Gap of a frustration-free condensate with 4 modes

N bosons with annihilators a, b, c, d have the Hamiltonian H/N, where H = B₁†B₁ + B₂†B₂ + 3B₃†B₃ + 2B₄†B₄ + 3B₅†B₅ + 2B₆†B₆ + 2B₇†B₇ and
B₁ = a² − ab
B₂ = a² − c²
B₃ = ab − b²
B₄ = ac − bd
B₅ = ac − c²
B₆ = bd − d²
B₇ = c² − cd
Bound the least nonzero level Δ as N → ∞.

All bounds are rounded outwards (lower ones down, upper ones up). The percentage width comes from the printed bounds.

H is a sum of positive terms hᵢⱼ, one for each pair of particles. On monomials in the creation operators it acts by differentiation, and is an integer matrix. Two particles: H = [[4,−1,0,0,0,−2,0,0], [−2,4,0,−6,0,0,0,0], [0,0,5,0,−2,−6,0,0], [0,−3,0,6,0,0,0,0], [0,0,−2,0,4,0,0,−4], [−2,0,−3,0,0,12,−2,0], [0,0,0,0,0,−4,2,0], [0,0,0,0,−2,0,0,4]] on a²,ab,ac,b²,bd,c²,cd,d²; and H = 0 on any other pair. So a pair term has norm at most 14.891.

Upper bounds. A condensate φ on which every B vanishes has zero energy. Move one boson to an eigenvector of the weighted sum of ∇B∇Bᵀ/|φ|². That state is an eigenstate of H/N up to an error of order 1/√N, so each nonzero eigenvalue x is at least Δ. For example, by amplitudes a:b:c:d,
1:1:1:1 has [[13,−6,−5,−2], [−6,8,−2,0], [−5,−2,11,−4], [−2,0,−4,6]]/4, x(8x³ − 76x² + 221x − 188) = 0, so Δ ≤ 1.5108.

Lower bounds. H² sums products of pair terms that coincide (≥ 0), share one particle (T) or are disjoint (R ≥ 0). If T + tR ≥ κH for n particles and some fixed t, averaging over the n-subsets of N particles gives T + tR(n − 3)/(N − 3) ≥ κH(N − 2)/(n − 2). For large N the left side is at most H², so Δ ≥ κ/(n − 2).

Lower bounds on Δ as n grows. Knabe's version uses only the n-particle gap ε and the pair term's norm, and the other columns are κ/(n − 2):
n | largest matrix | gap ε of H ≥ | Knabe (ε − 14.891)/(n − 2) | t = 0 | t = 1 | t = 100 | seconds
3 | 20 | 1.006 | none | fails (≈ −3.3) | fails (≈ −3.3) | fails (≈ −3.3) | 0.02
4 | 35 | 2.041 | none | fails (≈ −0.89) | fails (≈ −0.28) | 1.32 | 0.03
5 | 56 | 3.344 | none | fails (≈ −0.23) | 0.128 | 1.467 | 0.05
7 | 120 | 6.457 | none | 0.00382 | 0.549 | 1.492 | 0.08
10 | 286 | 11.2 | none | 0.192 | 0.881 | 1.5009 | 0.4

So 1.5009 ≤ Δ ≤ 1.5108, a width of 0.66% of the upper bound. A worst state (uncertified) at n = 10, t = 100 has mean composition 23:26:23:28%, against 25:25:25:25% for the best condensate above.